Proving the ground-state spin of a wheel with 7 spokes as a site energy varies

The eight sites have one orbital each, and the 14 bonds are 1–2–…–8, 1–7, 1–8, 2–8, 3–8, 4–8, 5–8 and 6–8. The Hamiltonian is H = −t Σ hᵢⱼ + U Σ nᵢ↑nᵢ↓, where hᵢⱼ = Σσ (c†ᵢσ cⱼσ + h.c.) hops along a bond. Here t = 1 and U = 12, so energies are in units of t.

Let H(λ) be this Hamiltonian with the energy of sites 1, 2, 3 and 4 lowered by λ. E(S) is the finite model's lowest energy with four electrons and total spin S. Which spin is lowest at each point of 1.5 ≤ λ ≤ 4?

Lower bounds are rounded down, intervals where the spin is proved are rounded inwards, and those that contain a crossing outwards. Percentages come from the printed intervals.

Values on a grid prove nothing in between, but each E is a minimum of functions linear in λ, and so is concave. It therefore lies above the chord through any two lower bounds, between their points, and below the straight line ⟨H(λ)⟩ of any one trial state, whose slope is that state's occupation of the shifted sites, with a minus sign. The lower bounds below come from verified Cholesky factorizations (the numbers of multiplets are 336 for S = 0 and 378 for S = 1; 0.5 s in all), and the lines from the lowest state at each point, rounded upwards.

λ | E(0) ≥ | line above E(0) | E(1) ≥ | line above E(1) | other spins ≥
1.5 | −11.3460 | −7.5873 − 2.5057λ | −11.5864 | −7.904 − 2.4548λ | −9.6483
2.5 | −14.0951 | −6.4279 − 3.0668λ | −14.1990 | −7.2562 − 2.777λ | −12.4246
2.85 | −15.1883 | −6.1316 − 3.1777λ | −15.1927 | −6.9191 − 2.9029λ | −13.4186
3 | −15.6683 | −6.0049 − 3.221λ | −15.6324 | −6.7543 − 2.9593λ | −13.8722
4 | −19.0149 | −5.1816 − 3.4582λ | −18.7814 | −5.4593 − 3.3304λ | −17.4173

The lines above E(0) from λ = 3 and 4 meet at λ ≈ 3.4709, at a height of −17.1847. The nearest rival chord, under E(1), is at −17.1153 there and clears both ends too, so S = 0 on that whole interval. Between λ = 2.85 and 3, the chord under E(0) minus the line −6.9191 − 2.9029λ above E(1) goes from 0.004065 to −0.0405, which gives S = 1 from 2.85 up to 2.863. Between λ = 3 and 2.85, the chord under E(1) minus the line −6.0049 − 3.221λ above E(0) goes from 0.0355 to −0.00795, which gives S = 0 from 3 down to 2.878. The points were chosen one at a time, each near the middle of a long stretch that was still open. Using every interval's chords and the lines from its two ends, they decide this much:

point added | proved | share of the range left open
1.5 and 4 | S = 1 on (1.5, 1.89); S = 0 on (3.6, 4) | 68%
3 | S = 1 on (1.5, 2.06); S = 0 on (2.94, 4) | 35%
2.5 | S = 1 on (1.5, 2.8); S = 0 on (2.9, 4) | 4.0%
2.85 | S = 1 on (1.5, 2.863); S = 0 on (2.869, 4) | 0.24%

The triplet and the singlet cross somewhere in 2.863 ≤ λ ≤ 2.869. At λ = 2.85 their lines' slopes are −2.9029 and −3.1777, so raising λ favours the singlet.